Classical Heisenberg spins on the Cairo pentagonal lattice, with J₁, J₂, J₃, J₄ and J₅

The infinite Cairo pentagonal lattice has sites (0,0), (4,4) of type A and (1,−3), (−3,−1), (3,1), (−1,3) of type B, repeated with periods (8,0) and (0,8), with metric R² = x² + y². Each site has a classical unit vector S in three dimensions, and H = Σ J Sᵢ·Sⱼ, counting each pair once, with couplings labelled by symmetry class.

class | R² | example | pairs per site
1 | 8 | (5,−1) to (3,1), B–B | 1/3
2 | 10 | (0,0) to (3,1), A–B | 4/3
3 | 20 | (3,1) to (−1,3), B–B | 4/3
4 | 26 | (0,0) to (1,5), A–B | 4/3
5 | 32 | (0,0) to (4,4), A–A | 2/3

Bound the ground-state energy per site, E₀, for (J₁, J₂, J₃, J₄, J₅) = (8, 1, 4, 1, 1), (3, −1, 1, −1, 2), (−6, 3, 4, 4, −3) and (12, −4, 4, 1, −3).

Decimal bounds are rounded outwards (lower ones down, upper ones up). Gaps come from the printed bounds.

The Luttinger–Tisza method relaxes |S| = 1 on every site to ⟨|S|²⟩ = 1 on average. The energy is then a quadratic form in Fourier modes, so E₀ ≥ min λ(k), where λ is the lowest eigenvalue of Λ = ½ Σ J e^(ik·r), summed over the separations r from one sublattice to another. Here k·r = ux + vy, and the sublattices are those of (0,0), (4,4), (3,1), (1,−3), (−1,3) and (−3,−1). The nonzero upper entries are
Λ₁₂ = 2J₅ cos 4u cos 4v
Λ₁₃ = (1/2)J₂ e^(i(3u+v)) + (1/2)J₄ e^(i(−5u+v))
Λ₁₄ = (1/2)J₂ e^(i(u−3v)) + (1/2)J₄ e^(i(u+5v))
Λ₁₅ = (1/2)J₂ e^(i(−u+3v)) + (1/2)J₄ e^(i(−u−5v))
Λ₁₆ = (1/2)J₂ e^(i(−3u−v)) + (1/2)J₄ e^(i(5u−v))
Λ₂₃ = (1/2)J₂ e^(i(−u−3v)) + (1/2)J₄ e^(i(−u+5v))
Λ₂₄ = (1/2)J₂ e^(i(−3u+v)) + (1/2)J₄ e^(i(5u+v))
Λ₂₅ = (1/2)J₂ e^(i(3u−v)) + (1/2)J₄ e^(i(−5u−v))
Λ₂₆ = (1/2)J₂ e^(i(u+3v)) + (1/2)J₄ e^(i(u−5v))
Λ₃₄ = Λ₅₆ = (1/2)J₃(e^(i(−2u+4v)) + e^(i(−2u−4v)))
Λ₃₅ = Λ₄₆ = (1/2)J₃(e^(i(4u+2v)) + e^(i(−4u+2v)))
Λ₃₆ = (1/2)J₁ e^(i(2u−2v))
Λ₄₅ = (1/2)J₁ e^(i(−2u−2v))

Symmetric points of the zone, with some exact eigenvalues, are:
k₁ = (0°, 0°): −2J₅, (J₁ − 4J₃)/2, −J₁/2 (×2), and two more
k₂ = (22.5°, 0°)
k₃ = (22.5°, 22.5°): J₁/2 (×2), and four more

For (8, 1, 4, 1, 1), in terms of each class's mean C = ⟨Sᵢ·Sⱼ⟩, the energy per site is E = (8/3)C₁ + (4/3)C₂ + (16/3)C₃ + (4/3)C₄ + (2/3)C₅ ≥ −34/3. A squared sum of the spins a, b, c, … of a cluster is never negative, and averaging it over the cluster's symmetry images constrains these means. Brackets give the classes of its pairs. Elaborate squares can do better than simple ones, but are listed only where they match the best bound from λ.
On the 5-site cluster a (0,0), b (3,1), c (−1,3), d (4,4), e (1,5) [ce in class 1; ab, ac, bd, de in 2; bc, be in 3; ae, cd in 4; ad in 5], L₁ = ⟨|a + b + c + d + e|²⟩ = 5 + 2C₁ + 8C₂ + 4C₃ + 4C₄ + 2C₅ ≥ 0.
On the triangle a (3,1), b (−1,3), c (1,5) [bc in 1; ab, ac in 3], L₂ = ⟨|a + b + c|²⟩ = 3 + 2C₁ + 4C₃ ≥ 0.
On (5,−1), (0,0), (4,4) [ab, ac in 4; bc in 5], L₃ = ⟨|a + b + c|²⟩ = 3 + 4C₄ + 2C₅ ≥ 0. So E + 29/6 = (1/6)L₁ + (7/6)L₂ + (1/6)L₃ ≥ 0.
In floating point, λ = −4, −5.7095, −4 at the symmetric points. The least found is −6.0257, at k = (15.3°, 0°). That is weaker than the bound so far. The eigenvector there would need |S|² = (0.02, 0.02, 1.49, 1.49, 1.49, 1.49) on the sublattices.
Lyons and Kaplan fix ⟨|S|²⟩ on each type of site, so a shift of Λ’s diagonal that sums to zero costs unit spins nothing. Adding −11/4 on A and 11/8 on B lifts the least λ to −4.7574, at k = (15.5°, 0°). A grid of N steps along each reciprocal period misses at most B(2π/N)²/8, where B sums bounds on Λ's second derivatives in those phases. With B = 57/16, the grid N = 8192 (refined only where needed, in interval arithmetic) has the least λ = −4.75736, and so proves E₀ ≥ −4.7574, in 0.2 s.
Coplanar spins at azimuth k·r + φ on the site at r (one φ for each sublattice), with k = (14.4°, 0°), φ = (0°, 180°, −42.1°, −137.9°, 137.9°, 42.1°), all at polar angle 90° (as whenever none is given), have C = (−0.390731, 0.223939, −0.551835, −0.480134, −0.535827) and E ≤ −4.6838. Noncoplanar spins with k = (0°, 15.5°), φ = (180°, 0°, 43.4°, −136.6°, 136.6°, −43.4°) and polar angles (148.9°, 31.1°, 90°, 90°, 90°, 90°) have C = (−0.46639, 0.12449, −0.51578, −0.26603, −0.85845) and E ≤ −4.7555. So −4.7574 ≤ E₀ ≤ −4.7555. Relative to the size of the upper bound, the gaps were 138% (bonds), 1.6% (squares) and 0.040% (Lyons–Kaplan).

For (3, −1, 1, −1, 2), E = C₁ − (4/3)C₂ + (4/3)C₃ − (4/3)C₄ + (4/3)C₅ ≥ −19/3.
On a (0,0), b (−1,3), c (4,4), d (1,5) [bd in 1; ab, cd in 2; ad, bc in 4; ac in 5], ⟨|b + d − a − c|²⟩ = 4 + 2C₁ − 4C₂ − 4C₄ + 2C₅, so L₄ = 2 + C₁ − 2C₂ − 2C₄ + C₅ ≥ 0.
On the sites of L₁, L₅ = ⟨|b + c + e − a − d|²⟩ = 5 + 2C₁ − 8C₂ + 4C₃ − 4C₄ + 2C₅ ≥ 0.
On the sites of L₃, L₆ = ⟨|b + c − a|²⟩ = 3 − 4C₄ + 2C₅ ≥ 0. So E + 11/4 = (1/4)L₂ + (1/3)L₄ + (1/12)L₅ + (1/12)L₆ + (2/3)(1 + C₅) ≥ 0.
Here λ = −4, −1.9204, −3/2 at the symmetric points. The least found is −4, at k₁. That is weaker than the bound so far. The eigenvector at (0°, 0°) would need |S|² = (3, 3, 0, 0, 0, 0) on the sublattices.
Adding 17/12 on A and −17/24 on B lifts the least λ to −2.5837, at k = (18.4°, 0°). With B = 25/8, the grid N = 8192 has the least λ = −2.58367, and so proves E₀ ≥ −2.5837, in 0.4 s.
Coplanar spins with k = (5.5°, 0°), φ = (0°, 180°, 115°, 65°, −65°, −115°) have C = (−0.7771, −0.1644, −0.2212, 0.1887, −0.9272) and E ≤ −2.3407. Noncoplanar spins with k = (0°, 26.6°), φ = (0°, 0°, −95.2°, −95.2°, 95.2°, 95.2°) and polar angles (10.5°, 169.5°, 90°, 90°, 90°, 90°) have C = (−0.7337, −0.0575, −0.3635, 0.1052, −0.9762) and E ≤ −2.5835. So −2.5837 ≤ E₀ ≤ −2.5835. The gaps were 145% (bonds), 6.4% (squares) and 0.0077% (Lyons–Kaplan, at the level of rounding).

For (−6, 3, 4, 4, −3), E = −2C₁ + 4C₂ + (16/3)C₃ + (16/3)C₄ − 2C₅ ≥ −56/3.
On a (0,0), b (3,1), c (−1,3), d (1,5) [cd in 1; ab, ac in 2; bc, bd in 3; ad in 4], L₇ = ⟨|a + b − c + 2d|²⟩ = 7 − 4C₁ + 2C₃ + 4C₄ ≥ 0.
On (0,0), (3,1), (−1,3) [ab, ac in 2; bc in 3], L₈ = ⟨|a + b + c|²⟩ = 3 + 4C₂ + 2C₃ ≥ 0.
On the sites of L₇, L₉ = ⟨|a + 2b + c + d|²⟩ = 7 + 2C₁ + 6C₂ + 8C₃ + 2C₄ ≥ 0.
On (0,0), (3,1), (1,5) [ab in 2; bc in 3; ac in 4], L₁₀ = ⟨|a + b + c|²⟩ = 3 + 2C₂ + 2C₃ + 2C₄ ≥ 0.
On a (0,0), b (3,1), c (−1,3), d (4,4) [ab, ac, bd in 2; bc in 3; cd in 4; ad in 5], L₁₁ = ⟨|b + c + 2d − a|²⟩ = 7 + 2C₃ + 4C₄ − 4C₅ ≥ 0. So E + 23/2 = (7/12)L₇ + (7/12)L₈ + (1/6)L₉ + (1/3)L₁₀ + (1/2)L₁₁ ≥ 0.
Here λ = −11.8248, −7.9143, −3 at the symmetric points. The least found is −11.8248, at k₁. That is weaker than the bound so far. The eigenvector at (0°, 0°) would need |S|² = (2.228, 2.228, 0.386, 0.386, 0.386, 0.386) on the sublattices.
Adding 3/4 on A and −3/8 on B lifts the least λ to −91/8, at k₁. With B = 115/16, the grid N = 8192 has the least λ = −91/8, and so proves E₀ ≥ −11.3751.
Coplanar spins with k = (0°, 0°), φ = (0°, 0°, 115.9°, −115.9°, −115.9°, 115.9°) have C = (1, −0.4368, −0.6184, −0.4368, 1) and E ≤ −11.3749. So −11.3751 ≤ E₀ ≤ −11.3749. The gaps were 64% (bonds), 1.1% (squares) and 0.0018% (Lyons–Kaplan, all from the grid and rounding).

For (12, −4, 4, 1, −3), E = 4C₁ − (16/3)C₂ + (16/3)C₃ + (4/3)C₄ − 2C₅ ≥ −18.
On a (5,−1), b (0,0), c (3,1), d (4,4) [ac in 1; bc, cd in 2; ab, ad in 4; bd in 5], L₁₂ = ⟨|2a + b + c + d|²⟩ = 7 + 4C₁ + 4C₂ + 8C₄ + 2C₅ ≥ 0.
On (4,−4), (0,0), (3,1) [bc in 2; ac in 4; ab in 5], L₁₃ = ⟨|a − b + c|²⟩ = 3 − 2C₂ + 2C₄ − 2C₅ ≥ 0.
On the sites of L₇, L₁₄ = ⟨|b + 2c + d − a|²⟩ = 7 + 4C₁ − 6C₂ + 6C₃ − 2C₄ ≥ 0. So E + 199/21 = (10/21)L₂ + (1/21)L₁₂ + (22/21)L₁₃ + (4/7)L₁₄ + (4/7)(1 + C₁) ≥ 0.
Here λ = −6.8628, −8.2183, −8.8310 at the symmetric points. The least found is −9.0424, at k = (14.4°, 14.4°). With B = 81/16, the grids N = 8, 64, 8192 have the least λ = −8.9924, −9.0414, −9.04239, and so prove E₀ ≥ −9.39, −9.0475, −9.0424, in 0.1 s. The eigenvector there would need |S|² = (0.68, 0.68, 0.08, 2.24, 2.24, 0.08) on the sublattices.
Adding −34/23 on A and 17/23 on B lifts the least λ to −8.9160, at k = (14.1°, 14.1°). With B = 81/16, the grid N = 8192 has the least λ = −8.9160, and so proves E₀ ≥ −8.9161, in 0.1 s. The eigenvector there would need |S|² = (1.00, 1.00, 0.06, 1.94, 1.94, 0.06) on the sublattices.
Coplanar spins with k = (22.5°, 22.5°), φ = (0°, −90°, −45°, 0°, −90°, 135°) have C = (−1, 0.7071, 0, −0.7071, 0) and E ≤ −8.7140. Noncoplanar spins, optimized in the 36-site cell with periods (8,8), (24,−24) (directions not listed), have C = (−0.96497, 0.63830, −0.07434, −0.66512, 0.13398) and E ≤ −8.8154. So −8.9161 ≤ E₀ ≤ −8.8154. The gaps were 104% (bonds), 7.5% (squares), 2.6% (Luttinger–Tisza) and 1.1% (Lyons–Kaplan).